Weighted clusters for the spin-1/2 Heisenberg model on a six-coordinated hexagonal net, J = (1, 1, 1)

Spins 1/2 sit on an infinite six-coordinated hexagonal net. Its 3D cell has six sites (A1 to A6), and A4(0,−1,0) is A4 shifted by (0,−1,0) cells. Each cell's 18 bonds form three symmetry classes:
class 1, J₁ = 1: A1–A2, A1–A4(0,−1,0), A2–A3, A3–A5, A4–A6, A5–A6(0,−1,−1) (making chains)
class 2, J₂ = 1: A1–A5(1,0,0), A1–A5(1,0,1), A2–A6(1,0,0), A2–A6(1,0,−1), A3–A4, A3–A4(0,0,−1) (making chains)
class 3, J₃ = 1: A1–A2(1,0,0), A1–A4, A2–A3(1,1,0), A3–A5(0,1,0), A4–A6(1,1,0), A5–A6(−1,−1,−1) (making chains)
H = Σ J Sᵢ·Sⱼ counts each bond once, with ħ = 1. Bound the ground-state energy per site, e.

Bounds are rounded outwards (lower ones down, upper ones up), and a tiny safety margin can shift even round values. Gaps and percentages come from the printed numbers.

Let c₁, c₂, c₃ be the means of ⟨S·S⟩ over each class. Then e = c₁ + c₂ + c₃. Adding angular momenta shows 2c₁ + 2c₂ + 2c₃ ≥ −2 on a six-arm star (A1, A2, A4, A2(1,0,0), A4(0,−1,0), A5(1,0,0), A5(1,0,1)). Multiplying by 0.5 gives e ≥ −1.0000.

Any state bounds e from above. These repeat a unit along the given cell vectors, perhaps with commuting or disjoint gates on top, so that interval arithmetic can evaluate them on the infinite lattice.
optimized unit | repeated by | e ≤
six unentangled spins | (1,0,0) (0,1,0) (0,0,1) | −0.75 + 10⁻⁶
six spins with 18 commuting gates exp(−iθSᶻSᶻ), one a bond, in local axes | (1,0,0) (0,1,0) (0,0,1) | −0.8848
one 16-site and one 2-site cluster | (2,1,0) (1,2,0) (0,0,1) | −0.8183
one 16-site and one 2-site cluster joined by four 4-site and one 2-site gate | (2,1,0) (1,2,0) (0,0,1) | −0.8582

For Anderson's cluster bound, spread one cell's total couplings, 6 for c₁, 6 for c₂ and 6 for c₃, over the matching terms in a cluster, to make an operator W. Averaged over its symmetry copies, ⟨W⟩ = 6e in the ground state, so e ≥ λ/6 for its lowest eigenvalue λ. The weights can be tuned, and other terms added with weights that cancel over equivalent places, since neither changes that average. These are six of 47 clusters tried with tuned weights, each the best trade-off of bound and simplicity in its size range, except V, picked as a weaker contrast:
I, A1 with four of its six neighbours and one further site: A1, A4(0,−1,0), A2, A5(1,0,1), A4, A6(1,0,0)
II, A1 with five of its six neighbours and two further sites: A1, A4(0,−1,0), A2, A5(1,0,1), A5(1,0,0), A4, A6(1,0,0), A6(0,−1,0)
III, A1 with its six neighbours and three further sites: A1, A4(0,−1,0), A2, A5(1,0,1), A5(1,0,0), A4, A2(1,0,0), A6(1,0,0), A3(1,0,0), A6(0,−1,0)
IV, A1 with its six neighbours and six further sites: A1, A4(0,−1,0), A2, A5(1,0,1), A5(1,0,0), A4, A2(1,0,0), A6(1,0,0), A3(1,0,0), A3, A6(0,−1,0), A6(1,0,−1), A3(0,−1,0)
V, a hexagon with seven of its 22 neighbours: A1, A2, A1(−1,0,0), A5, A3(0,−1,0), A4(0,−1,0), A3, A4, A6(1,0,0), A6(0,−1,0), A5(0,0,1), A5(1,0,1), A3(0,−1,1)
VI, A1 with its six neighbours and seven further sites: A1, A4(0,−1,0), A2, A5(1,0,1), A5(1,0,0), A4, A2(1,0,0), A6(1,0,0), A3(1,0,0), A3, A6(0,−1,0), A3(1,0,1), A4(1,0,0), A6(1,0,−1)

The table has certified lower bounds on e, with the number of free weights in brackets. The gap is from a row's best bound to the best trial state's energy, relative to that energy's magnitude, 0.8848.
cluster | sites | bonds by class | equal weights | tuned weights | added pair terms | added four-site terms | gap | seconds
I | 6 | 2+2+2 | −1.2149 | −1.1709 (3) | −1.1620 (6) | −1.1620 (9) | 31% | 0.1
II | 8 | 3+3+3 | −1.1761 | −1.0835 (6) | −1.0823 (11) | −1.0823 (26) | 22% | 0.2
III | 10 | 5+3+4 | −1.1789 | −1.0001 (9) | −1.0001 (19) | not run | 13% | 0.3
IV | 13 | 6+6+4 | −1.1822 | −0.9993 (13) | −0.9900 (45) | not run | 12% | 11
V | 13 | 6+7+6 | −1.1206 | −1.0681 (16) | −1.0507 (55)* | not run | 19% | 25
VI | 14 | 8+7+4 | −1.1825 | −0.9993 (16) | −0.9803 (55) | not run | 11% | 34
A * marks a search that stopped early. On VI, tuned weights close 62% of the gap from −1.1825 and added pair terms 6.4%.

Number the sites of III from 1 to 10. Each row's terms share its weight evenly.
for | terms | equal weight | mean in a ground state of that W | tuned weight
c₁ | 1–2 | 1.2 | −0.275 | 3
c₁ | 1–3 | 1.2 | −0.212 | 3
c₁ | 2–10 | 1.2 | −0.405 | 0
c₁ | 5–9 | 1.2 | −0.451 | 0
c₁ | 7–9 | 1.2 | −0.516 | 0
c₂ | 1–4 | 2 | −0.328 | 3
c₂ | 1–5 | 2 | −0.368 | 3
c₂ | 3–8 | 2 | −0.614 | 0
c₃ | 1–6 | 1.5 | −0.317 | 3
c₃ | 1–7 | 1.5 | −0.303 | 3
c₃ | 2–8 | 1.5 | −0.335 | 0
c₃ | 4–10 | 1.5 | −0.528 | 0
Equal weights let c₁ be −0.516 on 7–9 but −0.212 on the equivalent 1–3. Tuning gives these two terms the weights 0 and 3.0, and both means become −0.333 in a mixture of the tuned W's lowest states. For total Sᶻ = 2, 3, 4, 5, W's lowest levels are −6.0000, −6.0000, −6.0000, 4.5000, and no other sector goes below the least of them. With these rounded weights, interval Cholesky factorization proves W ≥ −6.0001, so e ≥ −1.0001.

The best lower bound is the table's entry for VI with added pair terms, whose certificate isn't printed. So −0.9803 ≤ e ≤ −0.8848, which is 0.1348 to 0.2303 below the unentangled state's −0.75. Quantum Monte Carlo on 1296 sites at temperature 1/40 gives an uncertified −0.8972 ± 0.0002, 87% of the way from the lower bound to the upper.
uncertified mean | optimum of cluster VI | best trial state | difference × coefficient in e
c₁ | −0.3241 | −0.2949 | 0.0292
c₂ | −0.3281 | −0.2949 | 0.0332
c₃ | −0.3281 | −0.2949 | 0.0332
The last column adds up to 0.0956, which differs from cluster VI's gap of 0.0955 owing to rounding.

Retuning cluster IV, without added terms, at other values of J₂ gives these bounds, beside its uncertified means:
J₂ | e ≥ | c₁ | c₂ | c₃
0.25 | −0.7875 | −0.36 | −0.22 | −0.38
0.5 | −0.8489 | −0.35 | −0.27 | −0.36
0.75 | −0.9200 | −0.34 | −0.30 | −0.35
1.25 | −1.0856 | −0.32 | −0.36 | −0.32
1.5 | −1.1776 | −0.30 | −0.38 | −0.31
2 | −1.3757 | −0.27 | −0.41 | −0.28
Used as a trial state at another J₂, the original ground state has energy e + (c₂)(J₂ − 1), which can't be below that row's bound. Since e ≤ −0.8848, J₂ = 2 gives c₂ ≥ (−1.3757 + 0.8848)/1 ≥ −0.491 and J₂ = 0.25 gives c₂ ≤ (−0.7875 + 0.8848)/(−0.75) ≤ −0.129.